The ground-state spin of Ni₈ as an elongated triangular bipyramid

All 8 sites are Ni²⁺ (s = 1). H = Σ J Sᵢ·Sⱼ over 15 bonds (model values, cm⁻¹):
J = 4 on 1–2, 1–3, 1–4, 1–7, 2–3, 2–5, 2–7, 3–6, 3–7, 4–5, 4–6, 4–8, 5–6, 5–8, 6–8
Without diagonalizing, which total spin from 0 to 8 has the least energy E(S)? M is the total Sᶻ.

Bounds are rounded outwards (lower ones down, upper ones up) unless marked “about”. Differences and the percentage come from the printed bounds.

Lieb–Mattis fails on the loop 1–2–3–1, with its 3 antiferromagnetic bonds. A best collinear state turns 3, 4, 5, 7 down and frustrates 1–2, 3–7, 4–5, 6–8, for an energy −60 + 2×16 = −28 and |M| = 0.

S(A) sums the spins on the sites A, and a ⊗ b → c gives the sizes of two spins and of their sum. In a coupled state Sᵢ acts as gᵢS(A) (projection theorem), with g = 1 at first. Joining A to B adds the energy K times the product S(A)·S(B), where K = Σ J gᵢgⱼ over the bonds between them:
  Align S(1,8) to 2: g = 1/2.
  Align S(2,6) to 2: g = 1/2.
  Align S(3,5) to 2: g = 1/2.
  Align S(4,7) to 2: g = 1/2.
  S(1,8) with S(4,7), 2 ⊗ 2 → 0: product (0 − 6 − 6)/2 = −6, K = 3×4×(1/2)×(1/2) = 3, energy −18.
  S(2,6) with S(3,5), 2 ⊗ 2 → 0: product (0 − 6 − 6)/2 = −6, K = 4×4×(1/2)×(1/2) = 4, energy −24.
So min E ≤ −18 − 24 = −42, with S = 0. A matrix-product state certifies E(0) ≤ −44.381. Any sector with a lower bound above that is out.

Split H − 12M into solvable pieces, whose minima add up to a lower bound. M′ is a piece's own M:
  4 S₁·S₄ − 4M′ is least at 1 ⊗ 1 → 0: 4×(−2) − 4×0 = −8; likewise S₂·S₅ and S₃·S₆
  2 S(1,2,3,7)² − 8M′ is least at spin 1: 2×2 − 8×1 = −4; likewise S(4,5,6,8)²
The pieces' fields total 8 + 4 = 12 on 1…6; 8 on 7, 8. The field missing on single spins costs at most 2×4×1 = 8. Subtract the squares' s(s+1) terms, 32. The sum is −3×8 − 2×4 − 8 − 32 = −72, so at M = S, E(S) ≥ −72 + 12S. That reaches −44.381 at S ≈ 2.30, and excludes S ≥ 3.

A moment bound minimizes ⟨H⟩ requiring only ⟨O†O⟩ ≥ 0 for spin polynomials O of a given degree (at degree 3, scalars and vectors on connected sites), and that S² acts as S(S+1) in the moments used. Optimality adds two facts about a sector's lowest state: ⟨[H, Sᵢ·Sⱼ×Sₖ]⟩ = 0, and ⟨[O, [H, O]]⟩ ≥ 0 for O = Σ c Sᵢ·Sⱼ. Certified bounds on E(S) (costs are for S = 0), with a dash where one wasn't run:
S | multiplets | degree 1 (6 moments, <0.1 s) ≥ | degree 2 (59, <0.1 s) ≥ | + optimality (59, 0.1 s) ≥ | + degree 3 (278, 0.9 s) ≥ | trial ≤
0 | 91 | −56.001 | −45.308 | −45.222 | −44.461 | −44.381
1 | 232 | −54.001 | −43.397 | −43.319 | −42.605 | −42.398
2 | 280 | −50.001 | −39.220 | – | – | –
The spins not listed are already excluded.

Degree 1 removes none; degree 2 removes S = 1 and 2. E(0) is enclosed to 0.08 cm⁻¹ (0.18% of 44.381). So the ground state has S = 0, as the collinear state suggests. The lowest level of another spin lies between −42.605 + 44.381 = 1.776 and −42.398 + 44.461 = 2.063 cm⁻¹ higher. In H − hM, no higher spin crosses before h = 1.776 cm⁻¹, about 1.9 T at g = 2 (0.9337 cm⁻¹ per tesla).

Uncertified, symmetrized ⟨Sᵢ·Sⱼ⟩ at S = 0 in the last relaxation (trial state in brackets), for one bond of each symmetry class: −0.46 (−0.46) on 1–2, −1.53 (−1.54) on 1–4, −0.63 (−0.62) on 1–7.